Smearing bounds for a quantum plasma of three species

Point charges Z fill space on a rigid background of charge density −3/(4πr_s³), with Coulomb forces, in Hartree units. We bound the ground-state energy per particle, ε, at r_s = 0.02, 0.3, 3 and 4.

Species | Fixed share | Z | Mass | Statistics
A | 0.4 | 2 | 1 | Bose
B | 0.5 | 4 | 2 | Bose
C | 0.1 | 5 | 4 | Fermi, four flavours

Bounds are rounded outwards (lower ones down, upper ones up), and each species' trial energy is rounded up. Gaps come from the printed numbers.

Following Lieb and Narnhofer, smear each charge over a radius R, with a share Q(y) of it within yR. By Newton's theorem that lowers the repulsion, and with the self-energies Z²α/R added the electrostatic energy is positive. Here α = (1 + ∫₀¹Q²/y² dy)/2. The background costs ZβR²/(2r_s³) more, with β = ∫₀¹y² dQ. The best R = r_s∛(Zα/β) bounds the potential energy by −cZ^(5/3)/r_s, where c = (3/2)∛(α²β).

(a) The density ∝ y³(1 − y³) has Q = 3y⁶ − 2y⁹, so Q²/y² = 9y¹⁰ − 12y¹³ + 4y¹⁶. Then 2α = 1 + 9/11 − 6/7 + 4/17 = 1566/1309, and β = 9/4 − 18/11 = 27/44. So ∛(α/β) = 0.9915 and c ≤ 0.9050.

(b) The density ∝ (1 + 2y)(1 − y³) has Q = (7/8)y³ + (21/16)y⁴ − (7/16)y⁶ − (3/4)y⁷, so Q²/y² = (49/64)y⁴ + (147/64)y⁵ + (441/256)y⁶ − (49/64)y⁷ − (315/128)y⁸ − (63/32)y⁹ + (49/256)y¹⁰ + (21/32)y¹¹ + (9/16)y¹². Then 2α = 1 + 49/320 + 49/128 + 63/256 − 49/512 − 35/128 − 63/320 + 49/2816 + 7/128 + 9/208 = 487389/366080, and β = 21/40 + 7/8 − 21/64 − 7/12 = 469/960. So ∛(α/β) = 1.109 and c ≤ 0.9007.

(c) The density ∝ y³(1 + 3y²)(1 − y²) has Q = (10/7)y⁶ + (15/7)y⁸ − (18/7)y¹⁰, so Q²/y² = (100/49)y¹⁰ + (300/49)y¹² − (135/49)y¹⁴ − (540/49)y¹⁶ + (324/49)y¹⁸. Then 2α = 1 + 100/539 + 300/637 − 9/49 − 540/833 + 324/931 = 2653824/2263261, and β = 15/14 + 12/7 − 15/7 = 9/14. So ∛(α/β) = 0.9698 and c ≤ 0.9069.

The uniform ball has α = β = 3/5 and c = 9/10, the best of these. Here ⟨Z^(5/3)⟩ = 0.4 × 3.1748 + 0.5 × 10.079 + 0.1 × 14.620 = 7.7714, which one radius for all would raise to ∛(⟨Z²⟩²⟨Z⟩) = ∛(12.1² × 3.3) = 7.8468. Ideal Fermi seas bound the kinetic energy by (0.1 × 0.016914)/r_s² = 0.0016914/r_s². From above, fermions take the best of a Fermi sea, a polarized one and a polarized determinant of Gaussians on a bcc lattice while bosons take a Bogoliubov state or a bcc crystal of Gaussians. The species are either mixed but independent, or apart in neutral domains, and the table has each one's energy per particle.

r_s | 0.02 | 0.3 | 3 | 4
ε ≥, uniform balls of one radius | −348.9 | −23.53 | −2.354 | −1.766
ε ≥, (a) | −347.5 | −23.43 | −2.345 | −1.759
ε ≥, (b) | −345.8 | −23.32 | −2.334 | −1.750
ε ≥, (c) | −348.2 | −23.48 | −2.350 | −1.762
ε ≥, uniform balls with R ∝ ∛Z | −345.5 | −23.30 | −2.332 | −1.749
A mixed | −22.1 (Bogoliubov) | −2.10 (Bogoliubov) | −0.390 (crystal) | −0.312 (crystal)
B mixed | −127.7 (Bogoliubov) | −15.42 (crystal) | −2.229 (crystal) | −1.704 (crystal)
C mixed | −118.4 (polarized) | −19.30 (crystal) | −2.202 (crystal) | −1.663 (crystal)
ε ≤, mixed | −84.5 | −10.48 | −1.490 | −1.143
A apart | −32.4 (Bogoliubov) | −3.24 (Bogoliubov) | −0.541 (crystal) | −0.445 (crystal)
B apart | −148.4 (Bogoliubov) | −17.23 (crystal) | −2.600 (crystal) | −1.992 (crystal)
C apart | −117.0 (sea) | −33.42 (crystal) | −4.043 (crystal) | −3.064 (crystal)
ε ≤, apart | −98.8 | −13.25 | −1.920 | −1.480
best gap/(0.9⟨Z^(5/3)⟩/r_s) | 71% | 43% | 18% | 15%